7 repelling beads joined by 8 springs

Classical beads a to g move in three dimensions. Each of the springs ab, ae, bc, be, cd, ce, cf, cg has the energy r²/2, and each of the 21 pairs of beads adds 1/r, r being their distance. Springs can cross. Enclose the lowest energy E₀.

Bounds are rounded outwards (lower ones down, upper ones up), the best c down, and energies in other dimensions up. Unless stated otherwise, gaps come from the printed bounds.

For any w > 0, 1/r ≥ m(w) − wr²/2 with m = (3/2)w^(1/3), and equality at w = 1/r³. Giving each pair a weight w leaves Σ m(w) plus a quadratic form in the positions, with the matrix Ω = L − L(w), where L is the springs' graph Laplacian and L(w) that of the weights. So Ω ⪰ 0 proves E₀ ≥ Σ m(w).

Equal weights. The degrees are 2, 3, 5, 1, 3, 1, 1, and det(λ − L) = λ(λ − 1)²(λ − 4)(λ³ − 10λ² + 26λ − 14). Its lowest nonzero root, 0.7269, must cover the eigenvalue 7w of L(w), so w = 0.1038 (rounded down) and E₀ ≥ 14.80.

Paths. There are 8, 10, 3 pairs at graph distances D = 1, 2, 3. Try w = c/D³. By Cauchy–Schwarz a pair's r² is at most D times the sum of r² along a shortest path, so it loads each spring there by c/D², shared equally among such paths. The loads, divided by c, are
cd cf cg: 1 + 4/4 + 1/9 = 2.1111
bc ce: 1 + (7/2)/4 + (3/2)/9 = 2.0417
ab ae: 1 + (1/2)/4 + (3/2)/9 = 1.2917
be: 1
Loads up to 1 keep Ω ⪰ 0, so c ≈ 0.4737. The unrounded c gives m ≈ 1.16929, 0.58464, 0.38976 and E₀ ≥ 16.37. Testing Ω directly allows c = 0.5621, for 17.33.

Free weights. E is convex in the Gram matrix of the beads, so its minimum in 6 dimensions is easy to find, and its unrounded distances give the best w, here rounded down.
pairs | D | r | w | m | r in 3D
ab ae | 1 | 1.096 | 0.759 | 1.3683 | 1.09–1.10
bc ce | 1 | 1.330 | 0.425 | 1.1278 | 1.33–1.34
be | 1 | 0.920 | 1.28 | 1.6287 | 0.91
cd cf cg | 1 | 1.340 | 0.415 | 1.1189 | 1.34
ac | 2 | 2.243 | 0.0886 | 0.6687 | 2.25
bd bf bg de ef eg | 2 | 2.307 | 0.0814 | 0.6501 | 2.11–2.55
df dg fg | 2 | 1.975 | 0.129 | 0.7579 | 1.95–1.99
ad af ag | 3 | 3.160 | 0.0317 | 0.4747 | 3.16–3.20
Ω has the diagonal 0.298, 0.292, 2.816, 0.133, 0.292, 0.133, 0.133, and exact elimination finds only the positive pivots 0.298, 0.1, 0.180, 0.002, 0.001, 0.002. So E₀ ≥ 18.244. Weights of 14 digits (<0.01 s) give 18.256, and with the best of 150 descents in 3D,
18.256 ≤ E₀ ≤ 18.275.

Relative to the upper bound, the gap is 19% with equal weights, 10% with paths, 5.2% with the best c and 0.10% with free weights. The relaxed optimum spans 4 dimensions (numerically), with Σx² = 8.64, 1.95, 1.95, 0.423 along its principal axes. The trial has Σx² = 8.79, 2.27, 1.99. Of the gap, from unrounded values, 0.3% is the quadratic form Ω, and the tangents lose 99.7%, led by the rows of bd (95.7%), df (2.2%) and be (1.0%). The best energies found in 1D (21.610) and in 2D (18.478) obey the same bound.